A biaxial molecular magnet of spin 6 in a tilted field: bounds from sums of squares

A giant spin has the anisotropy D S_z² + E′(S_x² − S_y²), with D = −1 and E′ = −0.1, so that z is its easy axis and y its hard one. The Zeeman field is (15, 0, 6). On the 13 states of S = 6, with [S_x, S_y] = iS_z,
H = −0.1 S_x² + 0.1 S_y² − S_z² − 15 S_x − 6 S_z.
Bound the lowest eigenvalue E.

Bounds are rounded outwards (lower ones down, upper ones up). Gaps and percentages come from the printed numbers, unless stated otherwise.

A coherent state along the unit vector n has ⟨S_x²⟩ = 33 n_x² + 3, so ⟨H⟩ = −3.3 n_x² + 3.3 n_y² − 33 n_z² − 90 n_x − 36 n_z − 3. At n = (√0.6031, 0, 0.63), E ≤ −110.661. At the unrounded minimum the curvatures of ⟨H⟩/S are 13.445 and 21.578, so harmonic fluctuations would lower its −110.6621 by (√21.578 − √13.445)²/4, to −110.9015 (uncertified). With m the projection on the unrounded best n, the states m = 5 and 4 lie 17.5 and 34.6 above m = 6, and |⟨6|H|4⟩| ≈ 3.00. Mixing m ≥ 4 gives E ≤ −110.9223, m ≥ 2 gives E ≤ −110.9323 and m ≥ −2 gives E ≤ −110.9328.

Berezin–Lieb. H is an integral over coherent-state projectors, which resolve the identity, of a function found by S_x → 7 n_x and S_x² → 7·7.5 n_x² − 3.5. So E is at least that function's minimum on the sphere. The function is −5.25 n_x² + 5.25 n_y² − 52.5 n_z² − 105 n_x − 42 n_z + 3.5. Adding 81.375 (n² − 1) and completing squares, E ≥ 3.5 − 81.375 − 52.5²/76.125 − 21²/28.875 ≥ −129.355.

Real squares. Adding 1.68 times the Casimir S_x² + S_y² + S_z² = 42 gives H + 70.56 = 1.58 S_x² + 1.78 S_y² + 0.68 S_z² − 15 S_x − 6 S_z. Completing each square, E ≥ −70.56 − 7.5²/1.58 − 3²/0.68 ≥ −119.397. Equality would need the sharp values S_x ≈ 4.75, S_y = 0 and S_z ≈ 4.41, against ΔS_y ΔS_z ≥ |⟨S_x⟩|/2 ≈ 2.375.

Complex squares are positive too, and bring in the commutators:
A = 1.534 S_x + 1.271 iS_y − 7.1715, A†A = 2.353156 S_x² + 1.615441 S_y² − 22.002162 S_x − 1.949714 S_z + 51.43041225,
B = 0.634 S_z − 0.657 iS_y − 2.3645, B†B = 0.431649 S_y² + 0.401956 S_z² − 0.416538 S_x − 2.998186 S_z + 5.59086025.
With 1.634 times the Casimir,
H + 68.628 = 1.534 S_x² + 1.734 S_y² + 0.634 S_z² − 15 S_x − 6 S_z = A†A/1.534 + B†B/0.634 + r S_y² − 7.1715²/1.534 − 2.3645²/0.634,
where r = 1.734 − 1.271²/1.534 − 0.657²/0.634 ≈ 7.5×10⁻⁵ > 0. So E ≥ −68.628 − 7.1715²/1.534 − 2.3645²/0.634 ≥ −110.974.

Diagonalization gives E ≤ −110.932851, which is about 0.271 below the best coherent state's −110.6621. Gaps are shares of that 0.271. The ground state's unrounded moments give ⟨A†A/1.534⟩ ≈ 0.021, ⟨B†B/0.634⟩ ≈ 0.019 and ⟨r S_y²⟩ ≈ 0.00018. The harmonic estimate is too high by 12%. The best sums of squares of polynomials of degree d in the spin give these bounds, beside the (uncertified) moments of their dual solutions. Each row has its own certificate, which isn't printed, so d = 1 can beat the rounded squares above.
d | operators | E ≥ | gap | ⟨S_x²⟩ | ⟨S_y²⟩ | ⟨S_z²⟩ | ⟨S_x⟩ | ⟨S_z⟩ | time
1 | 4 | −110.973215 | 15% | 23.40 | 2.25 | 16.35 | 4.68 | 3.73 | 20 ms
2 | 9 | −110.932853 | 0.00074% | 23.30 | 2.34 | 16.36 | 4.67 | 3.74 | 60 ms
exact | – | −110.932852 | – | 23.30 | 2.34 | 16.36 | 4.67 | 3.74 | –

For other spins, with the linear terms multiplied by S/6, the energy, that scale and each method's gap are below. The row S = 6 uses the figures above, and the others unrounded ones.
S | E ≤ | scale | Berezin–Lieb | real squares | d = 1 | d = 2
3 | −28.219 | 0.139 | 6884% | 2950% | 36% | ≤0.01%
6 | −110.932 | 0.271 | 6798% | 3123% | 15% | 0.00074%
12 | −439.983 | 0.528 | 6861% | 3265% | 6.8% | ≤0.01%
24 | −1752.608 | 1.04 | 6913% | 3348% | 3.3% | ≤0.01%